Which approximations are provably too low? One C≡N bond and one lone pair of the cyanate ion with its N–C–O angle at 180°

The cyanate ion (CNO⁻, SMILES N#C[O-]), with its N–C–O angle set to 180°. It lies in the xy plane. Bond lengths in Å: N–C 1.17. We keep 8 electrons in 7 localized RHF/6-31G* orbitals, and freeze the other 14. Filled in the mean field: 1 = σ(N–C), 2 = sp(N), 3 = π(N–C), 4 = πz(N–C). Empty: 5 = π*(N–C), 6 = πz*(N–C), 7 = σ*(N–C).
H = Σ h_pq E_pq + ½ Σ (pq|rs) (E_pq E_rs − δ_qr E_ps), where E_pq = a†_p↑ a_q↑ + a†_p↓ a_q↓. It is defined by these rounded integrals, in millihartree, with h_pq = h_qp and (pq|rs) = (qp|rs) = (rs|pq). Any others are small, and are set to zero.
h11 = −4937, h22 = −3963, h33 = −3787, h44 = −3787, h55 = −3045, h66 = −3045, h77 = −3223, h12 = −119, h17 = −452, h27 = −114, h35 = −448, h46 = −448
(11|11) = 845, (11|22) = 492, (11|33) = 600, (11|44) = 600, (11|55) = 552, (11|66) = 552, (11|77) = 767, (22|22) = 737, (22|33) = 502, (22|44) = 502, (22|55) = 437, (22|66) = 437, (22|77) = 527, (33|33) = 543, (33|44) = 497, (33|55) = 495, (33|66) = 462, (33|77) = 581, (44|44) = 543, (44|55) = 462, (44|66) = 495, (44|77) = 581, (55|55) = 529, (55|66) = 490, (55|77) = 560, (66|66) = 529, (66|77) = 560, (77|77) = 756
(12|12) = 16, (13|13) = 86, (14|14) = 86, (15|15) = 29, (16|16) = 29, (17|17) = 153, (23|23) = 48, (24|24) = 48, (25|25) = 44, (26|26) = 44, (27|27) = 34, (34|34) = 23, (35|35) = 128, (36|36) = 13, (37|37) = 35, (45|45) = 13, (46|46) = 128, (47|47) = 35, (56|56) = 20, (57|57) = 46, (67|67) = 46
(11|12) = −35, (11|17) = 45, (11|27) = 58, (11|35) = 20, (11|46) = 20, (22|12) = 26, (22|17) = 108, (22|27) = −50, (22|35) = 152, (22|46) = 152, (33|12) = 2, (33|17) = 50, (33|27) = 28, (33|35) = 54, (33|46) = 46, (44|12) = 2, (44|17) = 50, (44|27) = 28, (44|35) = 46, (44|46) = 54, (55|12) = −13, (55|17) = −6, (55|27) = 35, (55|35) = −15, (55|46) = −11, (66|12) = −13, (66|17) = −6, (66|27) = 35, (66|35) = −11, (66|46) = −15, (77|12) = −25, (77|17) = 54, (77|27) = 42, (77|35) = 31, (77|46) = 31
(12|17) = 29, (12|27) = −5, (12|35) = 31, (12|46) = 31, (13|15) = −4, (13|23) = 28, (13|25) = 38, (13|37) = 7, (13|57) = 57, (14|16) = −4, (14|24) = 28, (14|26) = 38, (14|47) = 7, (14|67) = 57, (15|23) = 18, (15|25) = 6, (15|37) = 30, (15|57) = −9, (16|24) = 18, (16|26) = 6, (16|47) = 30, (16|67) = −9, (17|27) = −23, (17|35) = 107, (17|46) = 107, (23|25) = 43, (23|37) = 18, (23|57) = 13, (24|26) = 43, (24|47) = 18, (24|67) = 13, (25|37) = 8, (25|57) = 23, (26|47) = 8, (26|67) = 23, (27|35) = −25, (27|46) = −25, (34|36) = 4, (34|45) = 4, (34|56) = 17, (35|46) = 103, (36|45) = 13, (36|56) = −2, (45|56) = −2

Which of several standard estimates of the lowest singlet level are too high, and which too low? A trial state can show that one is too high, but only a lower bound that one is too low. The answer is for this Hamiltonian, not the real molecule. The exact low levels and their states were computed first, by diagonalization. No proof relies on them, but they were used to pose the problem, and help to choose where to start and when to stop. A ket such as |222ud00⟩ is the normalized, spin-adapted configuration with those occupations n1, n2, …, where u and d are single electrons that raise and lower the running spin by ½ (Condon–Shortley phases, creators in orbital order). Numbers are shown rounded, so 0.00 need not be exactly zero, and bounds are rounded outwards. Any number whose inputs aren't all shown comes from unrounded values, and a list of the lowest or largest may stop within a tie.

Setting up
E₁ ≤ E₂ ≤ … are the levels of H on the 490 singlet configurations of 8 electrons.
Measure energies from ⟨2222000|H|2222000⟩ = −18122. The mean field of |2222000⟩, F_pq = h_pq + Σ_r n_r [(pq|rr) − ½(pr|rq)], has F11 = −896, F22 = −346, F33 = −203, F44 = −203, F55 = 633, F66 = 633, F77 = 1432 and F12 = −176, with the rest at most 1 in size.
The lowest diagonal energies:
  |2222000⟩ at 0
  ⟨222ud00|H|222ud00⟩ = F55 − F44 − (44|55) + 2(45|45) = 633 + 203 − 462 + 2·13 = 400 (πz → π*)
  ⟨22u20d0|H|22u20d0⟩ = F66 − F33 − (33|66) + 2(36|36) = 633 + 203 − 462 + 2·13 = 400 (π → πz*)

The estimates (all computed, from |2222000⟩)
  MP2: −78.2
  Epstein–Nesbet second order: −156²/1125 − 128²/1020 − 128²/1020 − … = −116.3
  Davidson's correction: CISD gives −81.92 with the weight 0.958 on |2222000⟩, and (2 − 0.9581) times that is −85.35
  linearized CCSD: −85.71
  CCSD: −84.65
  CCSD(T): −85.80

A trial state for E₁
Let ψ be the normalized lowest state in a trial space of selected configurations, with the mean μ (an upper bound), the residual r = (H − μ)ψ and the variance σ² = |r|². Select |2222000⟩. Then μ = 0.0 and σ² = 185000.

To second order, E₁ ≈ −115. So try to prove E₁ < −78.2, which takes an upper bound on E₁.

Improving the trial state for E₁
Adding a configuration f, with residual r and Δ = H_ff − μ, should lower μ by the second-order gain √(Δ²/4 + r²) − Δ/2 ≈ r²/Δ. Each addition cancels its share of σ², but brings new residuals.
Candidates to add:
  |2220020⟩ (πz² → πz*²): r = 128, Δ = 1020, gain 16, share 9%
  |22uudd0⟩ (π πz → π* πz*): r = −156, Δ = 1125, gain 21, share 13%
  |22udud0⟩: r = −116, Δ = 929, gain 14, share 7%
  |2202200⟩ (π² → π*²): r = 128, Δ = 1020, gain 16, share 9%
  |u22u0dd⟩ (σ πz → πz* σ*): r = 133.4, Δ = 2314.5, gain 7.7, share 10%
  |u22d0ud⟩: r = −137, Δ = 2233.5, gain 8.4, share 10%
  |u2u2d0d⟩ (σ π → π* σ*): r = 133.4, Δ = 2314.5, gain 7.7, share 10%
  |u2d2u0d⟩: r = −137, Δ = 2233.5, gain 8.4, share 10%
  |0222002⟩ (σ² → σ*²): r = 153, Δ = 3495, gain 6.7, share 13%
This step's goal is to bring the upper bound on E₁ below −78.3. Steps of up to six configurations were tried, but the best of each size falls short of that. Add all but |22uudd0⟩, |u22u0dd⟩ and |u2u2d0d⟩, the best six of these for μ. Then μ = −63.37 and σ² = 43700. Choosing by gain gives μ = −63.3, σ² = 63100. Choosing by share gives μ = −48.7, σ² = 53500.
The largest |r| are 83 on |22uudd0⟩, 77 on |u22u0dd⟩ and 77 on |u2u2d0d⟩. Totals above each cut:
  above 50: three configurations, gain 11, share 43%
  above 30: 16 configurations, gain 18, share 82%
  above 20: 25 configurations, gain 20, share 94%
This step's goal is to bring the upper bound on E₁ below −78.3. Of the cuts on |r| that were tried (50 and 30), take the highest that meets the goal. Add all above 30, and then any whose new residuals are above it, which takes the trial space from seven to 25 configurations. Then μ = −82.47 and σ² = 9340.

Hence E₁ ≤ −82.4, which is below −78.2. So MP2 is too high.

To second order, E₁ ≈ −87. So try to prove E₁ > −116.3, which takes a lower bound on E₁.

A lower bound on E₁
The bootstrap bounds an operator from below by writing it, at fixed electron number and spin, as a constant plus spin-summed squares |O|² = O†O of combinations of aa, a†a† or a†a (the P, Q and G conditions). Its certificates are checked exactly but not printed. The bootstrap of H itself gives E₁ ≥ −90.7.

Hence E₁ ≥ −90.7, which is above −116.3. So Epstein–Nesbet second order is too low.

To second order, E₁ ≈ −87.1. So try to prove E₁ < −84.65, which takes an upper bound on E₁.

Improving the trial state for E₁
The largest |r| are 28 on |02uudd2⟩, 26 on |02udud2⟩ and 26 on |22u0d20⟩. Add all above 20, which takes the trial space from 25 to 33 configurations. Then μ = −84.78 and σ² = 4080.

Hence E₁ ≤ −84.7, which is below −84.65. So CCSD is too high.

To second order, E₁ ≈ −86.3. So try to prove E₁ < −85.35, which takes an upper bound on E₁.

Improving the trial state for E₁
The largest |r| are 18 on |2uu0d2d⟩, 18 on |2u0u2dd⟩ and 15 on |202u2d0⟩. Add all above 10, which takes the trial space from 33 to 44 configurations. Then μ = −85.599 and σ² = 1570.

Hence E₁ ≤ −85.5, which is below −85.35. So Davidson's correction is too high.

To second order, E₁ ≈ −86.2. So try to prove E₁ < −85.71, which takes an upper bound on E₁.

Improving the trial state for E₁
The largest |r| are 9.8 on |u22200d⟩, 9.4 on |2220200⟩ and 9.4 on |2202020⟩. Add all above 5, and then any whose new residuals are above it, which takes the trial space from 44 to 66 configurations. Then μ = −86.096 and σ² = 429.

Hence E₁ ≤ −86, which is below −85.8. So linearized CCSD and CCSD(T) are too high.

Result
E₁ lies in [−90.7, −86], which bounds each estimate's error:
  MP2, at −78.25: [7.7, 12.5], too high
  Epstein–Nesbet second order, at −116.304: [−30.4, −25.6], too low
  Davidson's correction, at −85.352: [0.64, 5.35], too high
  linearized CCSD, at −85.715: [0.28, 4.99], too high
  CCSD, at −84.653: [1.34, 6.05], too high
  CCSD(T), at −85.798: [0.20, 4.91], too high
Diagonalization gives E₁ = −86.23 (computed).

A second case: 8 electrons in 10 orbitals of the cyanate ion with its N–C bond stretched to 1.35 Å

The cyanate ion (CNO⁻, SMILES N#C[O-]), with its N–C bond stretched from 1.17 to 1.35 Å. It lies along z. Bond lengths in Å: C–O 1.21. We keep 8 electrons in 10 localized RHF/cc-pVDZ orbitals, and freeze the other 14. Filled in the mean field: 1 = sp(N), 2 = px(O), 3 = πx(N–C), 4 = πy(N–C). Empty: 5 = πx*(N–C–O), 6 = πy*(N–C–O), 7 = outer sp(N), 8 = outer px(N), 9 = outer py(N), 10 = outer πx(C–O). Outer orbitals lie beyond the valence shells.
Now H has these integrals. Only the (pq|pq) of at least 15 and the others of size 80 or more are shown.
h1,1 = −3461, h2,2 = −2411, h3,3 = −3058, h4,4 = −3058, h5,5 = −2586, h6,6 = −2621, h7,7 = −1888, h8,8 = −1937, h9,9 = −1947, h10,10 = −1130, h1,7 = 570, h2,5 = 189, h2,10 = 236, h3,5 = −302, h3,8 = 514, h3,10 = 109, h4,6 = −304, h4,9 = 524, h5,8 = 291, h5,10 = −116, h6,9 = 279, h8,10 = −120
(1,1|1,1) = 732, (1,1|2,2) = 200, (1,1|3,3) = 507, (1,1|4,4) = 507, (1,1|5,5) = 405, (1,1|6,6) = 405, (1,1|7,7) = 615, (1,1|8,8) = 521, (1,1|9,9) = 530, (1,1|10,10) = 210, (2,2|2,2) = 681, (2,2|3,3) = 265, (2,2|4,4) = 259, (2,2|5,5) = 409, (2,2|6,6) = 389, (2,2|7,7) = 192, (2,2|8,8) = 246, (2,2|9,9) = 225, (2,2|10,10) = 548, (3,3|3,3) = 516, (3,3|4,4) = 473, (3,3|5,5) = 454, (3,3|6,6) = 425, (3,3|7,7) = 442, (3,3|8,8) = 479, (3,3|9,9) = 447, (3,3|10,10) = 274, (4,4|4,4) = 516, (4,4|5,5) = 425, (4,4|6,6) = 454, (4,4|7,7) = 442, (4,4|8,8) = 444, (4,4|9,9) = 482, (4,4|10,10) = 266, (5,5|5,5) = 510, (5,5|6,6) = 473, (5,5|7,7) = 359, (5,5|8,8) = 410, (5,5|9,9) = 382, (5,5|10,10) = 382, (6,6|6,6) = 510, (6,6|7,7) = 359, (6,6|8,8) = 387, (6,6|9,9) = 404, (6,6|10,10) = 364, (7,7|7,7) = 550, (7,7|8,8) = 466, (7,7|9,9) = 474, (7,7|10,10) = 199, (8,8|8,8) = 490, (8,8|9,9) = 453, (8,8|10,10) = 247, (9,9|9,9) = 503, (9,9|10,10) = 230, (10,10|10,10) = 483
(1,3|1,3) = 64, (1,4|1,4) = 64, (1,5|1,5) = 43, (1,6|1,6) = 43, (1,7|1,7) = 127, (1,8|1,8) = 31, (1,9|1,9) = 31, (2,5|2,5) = 82, (2,10|2,10) = 104, (3,4|3,4) = 22, (3,5|3,5) = 124, (3,7|3,7) = 21, (3,8|3,8) = 82, (4,6|4,6) = 124, (4,7|4,7) = 21, (4,9|4,9) = 83, (5,6|5,6) = 19, (5,8|5,8) = 78, (5,10|5,10) = 49, (6,9|6,9) = 73, (7,8|7,8) = 63, (7,9|7,9) = 66, (8,9|8,9) = 21
(1,1|1,7) = −175, (1,1|3,5) = 159, (1,1|3,8) = −117, (1,1|4,6) = 159, (1,1|4,9) = −115, (1,1|5,8) = −126, (1,1|6,9) = −122, (2,2|2,5) = 125, (2,2|2,10) = −141, (3,3|1,7) = −96, (3,3|3,8) = −87, (3,3|4,9) = −86, (4,4|1,7) = −96, (4,4|3,8) = −83, (4,4|4,9) = −90, (5,5|3,8) = −86, (6,6|4,9) = −88, (7,7|1,7) = −130, (7,7|3,5) = 124, (7,7|3,8) = −86, (7,7|4,6) = 124, (7,7|4,9) = −85, (7,7|5,8) = −98, (7,7|6,9) = −94, (8,8|1,7) = −110, (8,8|3,5) = 100, (8,8|3,8) = −93, (8,8|4,6) = 85, (8,8|4,9) = −90, (8,8|5,8) = −93, (8,8|6,9) = −81, (9,9|1,7) = −110, (9,9|3,5) = 92, (9,9|3,8) = −89, (9,9|4,6) = 108, (9,9|4,9) = −94, (9,9|5,8) = −87, (9,9|6,9) = −95, (10,10|2,10) = −97
(3,5|4,6) = 101, (3,5|5,8) = −84, (4,6|6,9) = −81

Which of several standard estimates of the lowest singlet level are too high, and which too low? A trial state can show that one is too high, but only a lower bound that one is too low. Again the exact levels and states were used to pose the problem, and help to choose where to start and when to stop.

Setting up
E₁ ≤ E₂ ≤ … are the levels of H on the 13860 singlet configurations of 8 electrons.
Measure energies from ⟨2222000000|H|2222000000⟩ = −13019. The mean field of |2222000000⟩ has F1,1 = −432, F2,2 = −298, F3,3 = −150, F4,4 = −151, F5,5 = 539, F6,6 = 539, F7,7 = 1324, F8,8 = 1307, F9,9 = 1296, F10,10 = 1344, F2,3 = −91, F5,8 = −69, F5,10 = −17, F6,9 = −83 and F8,10 = −124, with the rest at most 2 in size.
The lowest diagonal energies:
  |2222000000⟩ at 0
  ⟨22u20d0000|H|22u20d0000⟩ = F6,6 − F3,3 − (3,3|6,6) + 2(3,6|3,6) = 539 + 150 − 425 + 2·12 = 288 (πx → πy*)
  ⟨222ud00000|H|222ud00000⟩ = F5,5 − F4,4 − (4,4|5,5) + 2(4,5|4,5) = 539 + 151 − 425 + 2·12 = 289 (πy → πx*)
  |2u220d0000⟩ at 462

The estimates (all computed, from |2222000000⟩)
  MP2: −106.5
  Epstein–Nesbet second order: −154²/934 − 124²/836 − 124²/838 − … = −160.9
  Davidson's correction: CISD gives −113.577 with the weight 0.934 on |2222000000⟩, and (2 − 0.93381) times that is −121.09
  linearized CCSD: −122.52
  CCSD: −118.06
  CCSD(T): −122.53

A trial state for E₁
Select |2222000000⟩. Then μ = 0.0 and σ² = 230000.

To second order, E₁ ≈ −159. So try to prove E₁ < −106.5, which takes an upper bound on E₁.

Improving the trial state for E₁
Candidates to add:
  |2220020000⟩: r = 124, Δ = 838, gain 18, share 7%
  |22uudd0000⟩ (πx πy → πx* πy*): r = −154, Δ = 934, gain 25, share 10%
  |22udud0000⟩: r = −113, Δ = 744, gain 17, share 6%
  |2202200000⟩: r = 124, Δ = 836, gain 18, share 7%
  |2022200000⟩: r = 82, Δ = 1393, gain 4.8, share 3%
  |2022000002⟩: r = 104, Δ = 2464, gain 4.4, share 5%
  |u22u0dd000⟩: r = −90, Δ = 1791.5, gain 4.5, share 4%
  |u2u2d0d000⟩: r = −90, Δ = 1790.5, gain 4.5, share 4%
  |0222002000⟩: r = 127, Δ = 2588, gain 6.2, share 7%
This step's goal is to bring the upper bound on E₁ below −106.6. Steps of up to six configurations were tried, but the best of each size falls short of that. Add all but |2022000002⟩, |u22u0dd000⟩ and |u2u2d0d000⟩, the best six of these for μ. Then μ = −63.99 and σ² = 136000. Choosing by share gives μ = −63.8, σ² = 129000.
The largest |r| are 99 on |2022000002⟩, 98 on |u22d00u0d0⟩ and 98 on |u2d200ud00⟩. Totals above each cut:
  above 50: 19 configurations, gain 47, share 73%
  above 30: 29 configurations, gain 56, share 83%
Add all above 50, which takes the trial space from seven to 26 configurations. Then μ = −103.08 and σ² = 45100.
The largest |r| are 44 on |2022u00d00⟩, 35 on |2ud2u00d00⟩ and 35 on |0222020000⟩. Totals above each cut:
  above 30: nine configurations, gain 5.9, share 24%
  above 20: 25 configurations, gain 9.9, share 45%
Add all above 30, which takes the trial space from 26 to 35 configurations. Then μ = −108.9 and σ² = 35000.

Hence E₁ ≤ −108.9, which is below −106.5. So MP2 is too high.

To second order, E₁ ≈ −124. So try to prove E₁ > −160.9, which takes a lower bound on E₁.

A lower bound on E₁
The bootstrap of H itself gives E₁ ≥ −138. In |2222000000⟩ the squares add up to 138, with 96 from densities, 15 from spin densities, 14 from hole pairs and the rest from electron pairs. That includes 73 from 169|E_1,7 − 0.8E_4,6 − 0.8E_3,5 + 0.6E_4,9 − 0.3E_5,3 + …|² and 14 from 105|E_1,7 + E_4,9 + 0.9E_3,8 + 0.5E_4,6 + 0.12E_9,4 + 0.13 + …|².

Hence E₁ ≥ −138, which is above −160.9. So Epstein–Nesbet second order is too low.

To second order, E₁ ≈ −124. So try to prove E₁ < −118.06, which takes an upper bound on E₁.

Improving the trial state for E₁
The largest |r| are 30 on |02220u00d0⟩, 29 on |0222000200⟩ and 27 on |0222000020⟩. Totals above each cut:
  above 30: one configuration, gain 0.42, share 3%
  above 20: 17 configurations, gain 4.3, share 29%
  above 10: 102 configurations, gain 13, share 80%
  above 5: 193 configurations, gain 14, share 94%
Add all above 10, which takes the trial space from 35 to 137 configurations. Then μ = −120.5 and σ² = 9060.

Hence E₁ ≤ −120.5, which is below −118.06. So CCSD is too high.

To second order, E₁ ≈ −123.6. So try to prove E₁ < −121.09, which takes an upper bound on E₁.

Improving the trial state for E₁
The largest |r| are 13 on |2202000002⟩, 13 on |2uu2d0000d⟩ and 13 on |2ud0u20d00⟩. Totals above each cut:
  above 10: seven configurations, gain 0.41, share 10%
  above 5: 107 configurations, gain 2.1, share 62%
  above 3: 234 configurations, gain 2.7, share 84%
Add all above 5, which takes the trial space from 137 to 244 configurations. Then μ = −122.58 and σ² = 3710.

Hence E₁ ≤ −122.5, which is below −121.09. So Davidson's correction is too high. That uses up the work allowed for deciding.

Result
E₁ lies in [−138, −122.5], which bounds each estimate's error:
  MP2, at −106.54: [15.9, 31.5], too high
  Epstein–Nesbet second order, at −160.902: [−38.5, −22.9], too low
  Davidson's correction, at −121.094: [1.40, 16.91], too high
  linearized CCSD, at −122.515: [−0.02, 15.49], undecided
  CCSD, at −118.063: [4.43, 19.94], too high
  CCSD(T), at −122.532: [−0.04, 15.47], undecided
Diagonalization gives E₁ = −123.64 (computed).